The mixture A₄B in a three-dimensional trap, with Gaussian forces

Four bosons A of mass 1 and one particle B of mass 2 move in ℝ³, each with p²/2m + ½mx² (ħ = ω = 1). A pair at distance r has V = 0 for AA and V = exp(−r²) for AB. E is the ground-state energy.

Bounds, including those on the pairs' levels, are rounded outwards (lower ones down, upper ones up); a tiny safety margin can shift even round values. The gap and percentages come from the printed numbers.

The total mass is 4 + 2 = 6. Post's identity makes H − 3/2 a sum of pair terms ½wp² + ½kr² + V, with k = mm′/6 and w = (m + m′)²/(6mm′). Bazley's projection certifies their levels.
pair | number | k | w | √(wk) | first order | level ≥
AA | 6 | 1/6 | 2/3 | 0.3333 | 0.5000 + 0 | 0.4999
AB | 4 | 1/3 | 3/4 | 0.5000 | 0.7500 + 0.2530 | 0.9610
So E ≥ 1.5 + 6 × 0.4999 + 4 × 0.9610 = 8.3434.

The internal kinetic energy of A₄ can be reshared, since any normalized mix of pᵢ − P/N, pⱼ − P′/N′ and two species' relative momentum is conjugate to r, with P and P′ their total momenta. A share s from N bosons of total mass M gives like pairs w = 4s/M, and n unlike pairs √w = Σ√(s(N − 1)²/Mn) + √((M + M′)²/6MM′n). A gives 0.77 (was 2/3) to AA and 0.23 (was 1/3) to AB (60 ms to optimize).
pair | w, rounded down | √(wk) | first order | level ≥
AA | 0.77 × 1 ≥ 0.77000 | 0.35824 | 0.5374 + 0 | 0.5373
AB | [√(0.23 × 9/16) + √(3/16)]² ≥ 0.62837 | 0.45766 | 0.6865 + 0.2736 | 0.9112
Now E ≥ 1.5 + 6 × 0.5373 + 4 × 0.9112 = 8.3686.

From above take exp(−½Σar²), with a = 0.17 for AA and 0.25 for AB. A pair has ⟨r²⟩ = (3/2)R and ⟨exp(−r²)⟩ = (1 + R)^(−3/2), where R is its resistance in a network of conductances a. Modes within A have stiffness 4 × 0.17 + 1 × 0.25 = 0.93. Energies are rounded up.
pair | R | (3/4)a(1/m + 1/m′) | (3/4)kR | ⟨V⟩ | all such pairs
AA | 2/0.93 ≈ 2.1505 | 0.25500 | 0.26882 | 0 | 3.14292
AB | (3/4)/0.93 + 1/1.000 ≈ 1.80645 | 0.28125 | 0.45162 | 0.21270 | 3.78228
With the centre of mass, E ≤ 8.4252.

So 8.3686 ≤ E ≤ 8.4252. The gap 0.0566 is 6.7% of the trial state's Σ|⟨V⟩| = 0.851, and resharing closed 31% of Post's. Gaussians of the unrounded widths overshoot the reshared levels by totals of 0.0004 for AA and 0.0560 for AB, leaving 0.0002 for the trial state's extra kinetic energy and rounding.

Changing only AB gives:
V for AB | A's share to AB | Post | reshared | upper
−exp(−r²) | 0.48 | 6.298 | 6.360 | 6.392
0.5 exp(−r²) | 0.27 | 7.961 | 7.970 | 7.985
2 exp(−r²) | 0.2 | 8.919 | 8.963 | 9.200